Seven quantum particles joined as a network of 12 bonds: bounds from springs

Seven distinguishable particles of mass 1 move in the two-dimensional continuum at zero total momentum. They are bonded along 14, 17, 25, 26, 27, 34, 35, 36, 47, 56, 57, 67, and H = Σpᵢ²/2mᵢ + Σ_bonds v(r), with ħ = 1. Bound the ground-state energy E for v = √r and v = r.

Bounds are rounded outwards (lower ones down, upper ones up), and the constants in their formulas in the safe direction. Percentages come from the printed numbers.

If the kinetic energy is at least Σap², with each p conjugate to its bond, then E is at least the sum of the lowest levels e(a) of ap² + v. The naive split divides each particle's 1/2m equally among its bonds. Any springs kr²/2 on the bonds give a split that wastes nothing: if their ground state has ⟨r²⟩ = D on a bond, then a = kD²/2 and p = Σₗ⟨rₗ·r⟩pₗ/⟨r²⟩ (optimized Hall–Post). In the tables D, a and e are rounded down in turn, and sums count each bond of a row. For k = 1 the normal modes' z = ω² solve (z − 5)(z⁵ − 19z⁴ + 137z³ − 465z² + 735z − 427) = 0, and are 1.42, 2.53, 3.87, 4.85, 5, 6.33, so Σω = ΣD ≈ 11.70.
bonds | naive a | D | a
14 | 1/4 + 1/6 = 5/12 | 1.101779 | 0.606958
17 | 1/4 + 1/10 = 7/20 | 1.059744 | 0.561528
25, 26 | 1/6 + 1/8 = 7/24 | 0.960641 | 0.461415
27 | 1/6 + 1/10 = 4/15 | 0.945735 | 0.447207
34 | 1/6 + 1/6 = 1/3 | 1.068994 | 0.571374
35, 36 | 1/6 + 1/8 = 7/24 | 0.984176 | 0.484301
47 | 1/6 + 1/10 = 4/15 | 0.959984 | 0.460784
56 | 1/8 + 1/8 = 1/4 | 0.894427 | 0.399999
57, 67 | 1/8 + 1/10 = 9/40 | 0.891744 | 0.397603

For v = √r, scaling gives e(a) ≥ 1.51575 a^(1/5). The best springs obey k ∝ 1/D^(3/4), solved by iteration (0.06 s) and rounded.
bond | naive e | e at k = 1 | tuned k | D | a | e
14 | 1.272 | 1.37170 | 0.8 | 1.21266 | 0.58821 | 1.36311
17 | 1.228 | 1.35052 | 0.84 | 1.14945 | 0.55491 | 1.34732
25 (×2) | 1.184 | 1.29851 | 0.94 | 0.98537 | 0.45634 | 1.29564
27 | 1.163 | 1.29041 | 0.95 | 0.96990 | 0.44683 | 1.29019
34 | 1.216 | 1.35522 | 0.84 | 1.14822 | 0.55373 | 1.34675
35 (×2) | 1.184 | 1.31114 | 0.91 | 1.02691 | 0.47981 | 1.30870
47 | 1.163 | 1.29815 | 0.92 | 1.01652 | 0.47532 | 1.30624
56 | 1.148 | 1.26194 | 1 | 0.90815 | 0.41236 | 1.26964
57 (×2) | 1.124 | 1.26042 | 1 | 0.90643 | 0.41080 | 1.26868
Summing over bonds gives E ≥ 14.174 (naive), 15.66808 (k = 1) and 15.66929 (tuned k). Parabolas α + 0.371 kr²/2 that touch v lie above it, so envelope theory gives Σα + Σω ≤ 10.230 + 11.200 × √0.371, and E ≤ 17.052. A Gaussian with variances sD has ⟨H⟩ ≤ 2.7999/s + 12.989 s^(1/4), so E ≤ 15.762 at s = 0.888. Write it as exp(−ρ²/4s). Any function of this hyperradius ρ sees at most −0.93330∇² + 7.0902 √ρ in 12 dimensions, the operator that reproduces those terms, so E ≤ 15.741.
Thus 15.66929 ≤ E ≤ 15.741. Relative to the best upper bound, the three splits fall short by 10%, 0.46% and 0.46%, and the envelope misses by 8.3%. Tuning the springs closes 2% of the gap left at k = 1.

For v = r, scaling gives e(a) ≥ 1.73721 a^(1/3). The best springs obey k ∝ 1/√D, solved by iteration (0.07 s) and rounded.
bond | naive e | e at k = 1 | tuned k | D | a | e
14 | 1.297 | 1.47086 | 0.88 | 1.165217 | 0.597401 | 1.46310
17 | 1.224 | 1.43320 | 0.9 | 1.112269 | 0.556714 | 1.42910
25 (×2) | 1.152 | 1.34240 | 0.96 | 0.976652 | 0.457847 | 1.33893
27 | 1.118 | 1.32848 | 0.97 | 0.960674 | 0.447603 | 1.32887
34 | 1.204 | 1.44153 | 0.9 | 1.116630 | 0.561088 | 1.43283
35 (×2) | 1.152 | 1.36423 | 0.94 | 1.011497 | 0.480869 | 1.36100
47 | 1.118 | 1.34179 | 0.95 | 0.993734 | 0.469065 | 1.34978
56 | 1.094 | 1.27998 | 1 | 0.903507 | 0.408162 | 1.28863
57 (×2) | 1.056 | 1.27742 | 1 | 0.901021 | 0.405919 | 1.28626
Summing over bonds gives E ≥ 13.775 (naive), 16.26394 (k = 1) and 16.26469 (tuned k). Parabolas α + 1.07 kr²/2 that touch v lie above it, so envelope theory gives Σα + Σω ≤ 5.913 + 11.390 × √1.07, and E ≤ 17.695. A Gaussian with variances sD has ⟨H⟩ ≤ 2.8475/s + 15.046 √s, so E ≤ 16.326 at s = 0.523. Functions of its hyperradius see at most −0.94917∇² + 4.4348 ρ in 12 dimensions, so E ≤ 16.311.
Thus 16.26469 ≤ E ≤ 16.311. Relative to the best upper bound, the three splits fall short by 16%, 0.29% and 0.28%, and the envelope misses by 8.5%. Tuning the springs closes 2% of the gap left at k = 1.